Gap of a valence-bond solid of spins 3/2 and 1

An infinite chain repeats the sites A, B, C, D, E, of spins 3/2, 1, 1, 1, 3/2. H = Σhᵢ has P(5/2) on AB, P(2) on BC, P(2) on CD, P(5/2) on DE and P(2) + P(3) on EA, where P(J) projects two neighbours on total spin J. Bound the bulk gap Δ.

All bounds are rounded outwards (lower ones down, upper ones up). The percentage width comes from the printed bounds, as does the percentage after “at least”, which is rounded down.

The ground state Ω has n = 1, 1, 1, 1, 2 spin-½ singlets on AB, BC, CD, DE, EA, which caps J at 3/2, 1, 1, 3/2, 1, and is unique by the AKLT argument. With x = Sᵢ·Sᵢ₊₁:
AB, DE: J = 1/2, 3/2, 5/2 has x = −5/2, −1, 3/2, so h = (2x + 5)(x + 1)/20
BC, CD: J = 0, 1, 2 has x = −2, −1, 1, so h = (x + 2)(x + 1)/6
EA: J = 0, 1, 2, 3 has x = −15/4, −11/4, −3/4, 9/4, so h = −(4x + 15)(4x + 11)(x − 3)/360

Upper bounds. The single mode ΣuᵢSᵢᶻΩ is orthogonal to Ω. Sᵢᶻ raises a bond's total spin J by at most 1, so the bond costs K|uᵢ − uᵢ₊₁|², with K the product of the top J's probability, the mean squared matrix element and the first penalty. Correlations are ⟨SᵢᶻSⱼᶻ⟩ = (Sᵢ+1)(Sⱼ+1)/3 times −n/(n+2) for each bond between.
bond | J: probability | squared element | K | −n/(n+2)
AB | 1/2: 4/9, 3/2: 5/9 | 3/2 → 5/2: 3/10 | 1/6 | −1/3
BC | 0: 1/3, 1: 2/3 | 1 → 2: 5/18 | 5/27 | −1/3
CD | 0: 1/3, 1: 2/3 | 1 → 2: 5/18 | 5/27 | −1/3
DE | 1/2: 4/9, 3/2: 5/9 | 3/2 → 5/2: 3/10 | 1/6 | −1/3
EA | 0: 3/8, 1: 5/8 | 1 → 2: 2/3 | 5/12 | −1/2
For uᵢ = (−1)ⁱ a cell has energy 121/27 and squared norm 6728/483, so Δ ≤ 0.322. Multiplying uᵢ by 1, 2, 0, 2, 1 on A, B, C, D, E changes these to 166/27 and 9374/483, so Δ ≤ 0.317. Optimizing a plane wave that alters Ω's matrix-product tensors on 1, 2, 3, 4 sites (13, 42, 124, 372 parameters, 0.5 s) gives Δ ≤ 0.317, 0.2922, 0.29128, 0.29120 at a phase per cell of π. On 3 sites, waves with Sᶻ = 0, 1, 2 give 0.29128, 0.29128, 0.711.

On three sites the penalized spins of the two bonds overlap by 6j symbols. The lowest sectors of h₁ + h₂ with several states in which both bonds can be penalized:
sites | total spin | bond spins | overlaps | least nonzero level
ABC | 3/2 | 5/2 × 2 | [[√5/10]] | 20E² − 40E + 19 = 0, E = (10 − √5)/10
ABC | 5/2 | 5/2 × 2 | [[√30/10]] | 10E² − 20E + 7 = 0, E = (10 − √30)/10
BCD | 1 | 2 × 2 | [[1/6]] | 5/6
BCD | 2 | 2 × 2 | [[1/2]] | 1/2
DEA | 1 | 5/2 × 2 | [[√5/10]] | 20E² − 40E + 19 = 0, E = (10 − √5)/10
DEA | 2 | 5/2 × 2,3 | [[√35/10,√2/10]] | (E − 1)(100E² − 200E + 63) = 0, E = (10 − √37)/10
DEA | 3 | 5/2 × 2,3 | [[2√5/5,√5/5]] | 1
CDE has the same least levels as ABC.
EAB has the same least levels as DEA.
Over all sectors, listed or not, the nonzero levels are at least 0.4522 on ABC and CDE; 1/2 on BCD; 0.3917 on DEA and EAB. As H² ≥ Σ(hᵢ + hᵢ₊₁)² − Σhᵢ², and h² is at most its largest weight times h, H² ≥ γH holds with γ, set by EA, equal to 0.3917 + 0.3917 − 1, which is not positive.

Lower bounds. Let εₘ be the least nonzero level of m consecutive terms with open ends. Terms more than 1 apart commute, so their products are ≥ 0, and ‖h‖ ≤ 1. Squaring the block and adding its translates, as Knabe did, then gives Δ ≥ (mεₘ − 1)/(m − 1). Gosset and Mozgunov's weights j(m + 1 − j) on the terms give (28/27)(ε₆ − 3/28) at m = 6. More flexibly, a semidefinite program makes Σᵢⱼhᵢhⱼ/(m − |i − j|) − γΣhᵢ/m + Y⊗1 − 1⊗Y ≥ 0 on the block, where Y acts on the excited states of m − 1 terms, within each total spin. Over all translates Y cancels and only distant products are missing, so H² ≥ γH and Δ ≥ γ.
m | largest matrix | εₘ ≥ | its total spin and sites | Knabe | Gosset–Mozgunov | unknowns in Y | γ | seconds
2 | 3 | 0.3917 | 2, DEA | none | none | 6 | fails (≈ −0.13) | 0.04
3 | 8 | 0.3392 | 2, DEAB | 0.0088 | 0.0544 | 49 | 0.230 | 0.2
4 | 21 | 0.3246 | 2, CDEAB | 0.0994 | 0.148 | 382 | 0.2880 | 0.4
5 | 66 | 0.3227 | 2, BCDEAB | 0.153 | 0.196 | 3099 | 0.29062 | 9
6 | 220 | 0.3175 | 2, BCDEABC | 0.181 | 0.218 | – | not run | 0.4

What mattered at m = 4. Each version of that inequality is limited by a worst block state (uncertified), whose products at distance 0, 1, … add up to about the best γ, in units of its energy. With Y = 0 it has 15, 35, 35, 15% of its energy on successive terms (averaged over degenerate states), whereas Y forces equal shares, on average over where the block starts.
version | % of its energy in the leading parts of h | products by distance | γ
Y = 0 | EA(2): 41, AB(5/2): 24, DE(5/2): 24, BC(2): 5, the rest: 6 | 1.000, −0.948, 0.084, 0.001 | 0.136
no products beyond distance 1 | EA(2): 28.2, AB(5/2): 22.5, DE(5/2): 22.5, BC(2): 13.0, the rest: 13.8 | 1.000, −0.899 | 0.101
full | EA(2): 28, AB(5/2): 22, DE(5/2): 22, BC(2): 14, the rest: 14 | 1.000, −0.790, 0.076, 0.002 | 0.2880

So 0.29062 ≤ Δ ≤ 0.29120, a width of 0.20% of the upper bound. The bound from the best explicit u above is too high by at least 8.8%.